Extended Bose–Hubbard model on the nbo net at fixed chemical potential: moment bootstrap

Each site of the infinite nbo net (the face and edge centres of a cubic lattice, with square-planar bonds) holds any number of bosons, n = b†b. A site has 4 neighbours.
H = −Σ_⟨ij⟩ (b_i†b_j + h.c.) + (1/3) Σ_⟨ij⟩ n_i n_j + 2 Σ n_i(n_i − 1) − (3/2) Σ n_i.
Bound e, the lowest energy per site over all particle numbers.

Bounds and proved ranges are rounded outwards (lower ends down, upper ends up). Gaps come from the rounded bounds.

For a first lower bound, dropping (b_i − b_j)†(b_i − b_j) ≥ 0 and n_i n_j ≥ 0 from every bond leaves 2n(n − 1) − (11/2)n on each site. For n = 0, 1, 2, … this convex function starts 0, −11/2, −7, −9/2, 2, so e ≥ −7.

Trial states give the upper bounds −3.446 from a mean-field product with ⟨n⟩ = 1.21 and |⟨b⟩| = 1.05; −3.488 from a product of clusters of 4 sites.

The bootstrap works with the moments of a large periodic lattice's ground state, which stays a ground state when averaged over the space group, complex conjugation and the global phase. Let 1 be a neighbour of site 0, and average over the choices. Then
e = −(3/2)⟨n⟩ + 2⟨b†²b²⟩ − 4⟨b₀†b₁⟩ + (2/3)⟨n₀n₁⟩.
Minimizing this under constraints that the ground state obeys gives a lower bound. For any operators O, the matrix ⟨O†O′⟩ is positive (positivity), and ⟨[H, O]⟩ = 0 (stationarity). As no O can lower the energy, the matrix G(O, O′) = ½⟨O†[H, O′] + O′†[H, O]⟩ is positive too (stability). For example,
G(b, b) = (3/2)⟨n⟩ − 4⟨b†²b²⟩ + 4⟨b₀†b₁⟩ − (4/3)⟨n₀n₁⟩
G(b†, b†) = −3/2 + (47/6)⟨n⟩ + 4⟨b†²b²⟩ − 4⟨b₀†b₁⟩ + (4/3)⟨n₀n₁⟩
G(n, n) = 4⟨b₀†b₁⟩
G(b², b²) = −⟨b†²b²⟩ − 8⟨b†³b³⟩ + 8⟨b₀†²b₀b₁⟩ − (8/3)⟨b₀†²b₁†b₀²b₁⟩
G(b†b², b†b²) = −(5/2)⟨b†²b²⟩ − (21/2)⟨b†³b³⟩ − 4⟨b†⁴b⁴⟩ + 8⟨b₀†²b₀b₁⟩ − (4/3)⟨b₀†²b₁†b₀²b₁⟩ + 4⟨b₀†³b₀²b₁⟩ − (4/3)⟨b₀†³b₁†b₀³b₁⟩
G(b†², b†²) = 2 + (172/3)⟨n⟩ + 49⟨b†²b²⟩ + 8⟨b†³b³⟩ − 16⟨b₀†b₁⟩ + (32/3)⟨n₀n₁⟩ − 8⟨b₀†²b₀b₁⟩ + (8/3)⟨b₀†²b₁†b₀²b₁⟩
G(b, b†b²) = −(5/2)⟨b†²b²⟩ − 4⟨b†³b³⟩ + 4⟨b₀†²b₀b₁⟩ − (4/3)⟨b₀†²b₁†b₀²b₁⟩

The first rung is positivity for the operators 1, b₀², b₀³, and b, b† and n on site 0 and its 4 neighbours. Later rungs add stationarity and stability, which grow with the moments in use, and these groups of operators with their adjoints (not counting any that the first rung has):
hops (8 operators): b_i†b_j, n_j on bonds at site 0
far (24 operators): b within two steps
two-step (36 operators): b_i†b_k for two-step paths that contain site 0
cubics (42 operators): b_i, n_i b_i, n_i b_j, b_i†b_j² on the hops' bonds
pairs (17 operators): b_i², b_i b_j there
quartics (25 operators): b_i†²b_i², b_i†²b_i b_j, n_i n_j there
integers: ⟨O†(n₀ − m)(n₀ − m − 1)O′⟩ is positive, for m = 0…3 and O of degree 2 or less
Each dual certificate is checked in interval arithmetic. Its residual is controlled by a priori bounds ⟨b†ᵏbᵏ⟩ ≤ 2.4, 3.3, 4.3, 6.9, … for k = 1, 2, …, which follow from G(bᵏ, bᵏ) ≥ 0.

Each row keeps the earlier constraints. Where there was a choice, the first column shows the gap that each candidate would leave, and the best was taken. Gaps to −3.488 are relative to the size of the best trial state's hopping energy, which is 4.45.
gap if added | added | moments | largest matrix | e ≥ | gap | seconds (other candidates excluded)
– | first rung | 9 | 6 | −5.274 | 40% | 0.03
– | stationarity and stability | 23 | 6 | −5.274 | 40% | 0.02
hops 11%, far 40%, two-step 19%, cubics 16%, pairs 40%, quartics 34%, integers 33% | hops | 65 | 14 | −3.962 | 11% | 0.04
far 11%, two-step 7.8%, cubics 8.0%, pairs 9.0%, quartics 7.8%, integers 11% | two-step | 106 | 50 | −3.834 | 7.8% | 0.1
far 7.2%, cubics 6.3%, pairs 6.2%, quartics 5.4%, integers 7.8% | quartics | 221 | 75 | −3.728 | 5.4% | 0.2
far 4.9%, cubics 5.0%, pairs 5.3%, integers 5.4% | far | 261 | 75 | −3.706 | 4.9% | 0.3
cubics 4.0%, pairs 4.9%, integers 4.9% | cubics | 678 | 75 | −3.666 | 4.0% | 1
pairs 4.0%, integers 4.0% | integers | 688 | 75 | −3.665 | 4.0% | 2
– | pairs | 688 | 75 | −3.665 | 4.0% | 2
The last rung has 49 stationarity equations. Its gap is 6.1% without stability, 5.2% without two-step, 4.9% without far, 4.8% without cubics, 4.6% without hops, 4.3% without quartics and still 4.0% without any one of stationarity, integers or pairs.

Some optimal moments of the first and last rungs follow. They are uncertified, and quantities at an optimum use their unrounded values. Extremizing a moment on the last rung, with the energy held below the best trial state's, proves a range for it. A dash marks a first-rung moment that isn't in e.
moment | first rung | last rung | proved range
⟨n⟩ | 1.41 | 1.24 | 1.12 to 1.32
⟨b†²b²⟩ | 0.57 | 0.91 | 0.70 to 1.05
⟨b₀†b₁⟩ | 1.41 | 1.14 | 0.99 to 1.20
⟨n₀n₁⟩ | 1.98 | 1.42 | 1.15 to 1.60
⟨b†³b³⟩ | – | 0.38 | 0.22 to 0.49
At the last optimum, G(b, b†b²)² ≤ G(b, b) G(b†b², b†b²) reads 0.755² ≤ 0.910 × 2.43. The density is strictly between 1 and 2, which excludes a Mott insulator of integer filling. In all, −3.665 ≤ e ≤ −3.488. Fitted to the last rung's moments, the operator A ≈ b₀ + 0.45n₀b₀ − 0.41 Σ_j b_j + 0.025n₀ Σ_j b_j + 0.025 Σ_j n_j b_j has ⟨A†A⟩ = 0.0022 before rounding, against 1.2 for its first term alone, so its square is a nearly tight constraint.

With stationarity, stability, hops, two-step and quartics added, at other chemical potentials:
coefficient of Σ n | e ≥ | trial state's e | ⟨n⟩
1/2 | −1.65 | −1.46 | 0.56 to 0.96
−1/2 | −2.59 | −2.37 | 0.76 to 1.16
−5/2 | −5.07 | −4.80 | 1.17 to 1.56
−7/2 | −6.60 | −6.31 | 1.37 to 1.76